Delsarte–Yudin bounds for 25 particles on the sphere S⁵ with the dome-shaped repulsion max(0, 1 − (r/1.4)²)²

N = 25 classical particles lie on the unit sphere in ℝ⁶, and r is the chord between two. The energy E sums max(0, 1 − (r/1.4)²)² over all 300 pairs, and E₀ is its minimum. Particles may coincide.

Bounds are rounded outwards (lower ones down, upper ones up). Gaps and the slack on the trial come from the printed bounds, and shares of the slack are rounded so that they add up.

Write max(0, 1 − (r/1.4)²)² as f(t), with t = x·y = 1 − r²/2. The zonal polynomials of S⁵ are P₁ = t, P₂ = (6t² − 1)/5, P₃ = (8t³ − 3t)/5, P₄ = (80t⁴ − 48t² + 3)/35, P₅ = (24t⁵ − 20t³ + 3t)/7, … By the addition theorem, each structure factor S_k = 1 + (2/25) Σ_pairs P_k(t) is a sum of squares. For h = Σ c_k P_k,
E = 312.5 c₀ − 12.5 h(1) + Σ_pairs (f − h) + 12.5 Σ_(k≥1) c_k S_k,
so E₀ ≥ 312.5 c₀ − 12.5 h(1) if h ≤ f and c₁, c₂, … ≥ 0. Numerically f = 0.0799 + 0.283 P₁ + 0.414 P₂ + 0.280 P₃ + 0.0118 P₄ − 0.0993 P₅ − 0.0102 P₆ + 0.0627 P₇ + … The negative P₅ term rules out h = f.

Linear programs find h, and interval arithmetic proves h ≤ f. The dual optimum (uncertified) gives a particle w partners at each contact point t, and its first negative S_k shows the least degree worth trying next. Up to degree 1 nothing beats h = 0 noticeably.
degree | t (w) with w ≥ 0.01 | f(t) | lower bound | next S_k ≤ −0.002 (k ≤ 14) | seconds
2 | −1 (3), 0.094 (21) | 0, 0.006 | 1.50 | S₃ = −3.1 | 0.03
3 | −0.587 (6.9), 0.164 (16.7), 1 (0.33) | 0, 0.022, 1 | 8.61 | – | 0.02

The best of 300 descents has, numerically, 5 kinds of site (9 + 6 + 6 + 3 + 1), with t from −0.704 to 0.332. Its S_k start 4.0×10⁻⁶, 0.011, 0.061, 0.27, 2.2, 1.5, 0.20. Its verified energy gives 8.61 ≤ E₀ ≤ 9.66. Relative to the upper bound, the gap is 84% at degree 2 and 11% at 3.

A short certificate is exactly
h = 0.0675 + 0.271 P₁ + 0.393 P₂ + 0.268 P₃,
with h ≤ f proved on 12 subintervals. It has h(1) = 0.9995 against f(1) = 1, so E₀ ≥ 8.60. Its slack on the trial is 1.06. From unrounded values, the S_k supply 24.3% of that, including S₂ (5.1%) and S₃ (19.2%). The table shares out the rest, assigning the trial's pairs to the nearest local minimum of f − h.
t | P₁, P₂, P₃ | f | h | pairs | share of slack
−0.587 | −0.587, 0.213, 0.029 | 0 | −2×10⁻⁵ | 114 | 30.8%
0.163 | 0.163, −0.168, −0.091 | 0.0213 | 0.0212 | 186 | 44.9%
1 | 1, 1, 1 | 1.0000 | 0.9995 | 0 | 0%

The same h gives E₀ ≥ 0.03375N² − 0.49975N for every N.
N | lower | upper
23 | 6.359 | 7.202
24 | 7.44 | 8.46
25 | 8.60 | 9.66
26 | 9.821 | 10.803
27 | 11.110 | 11.898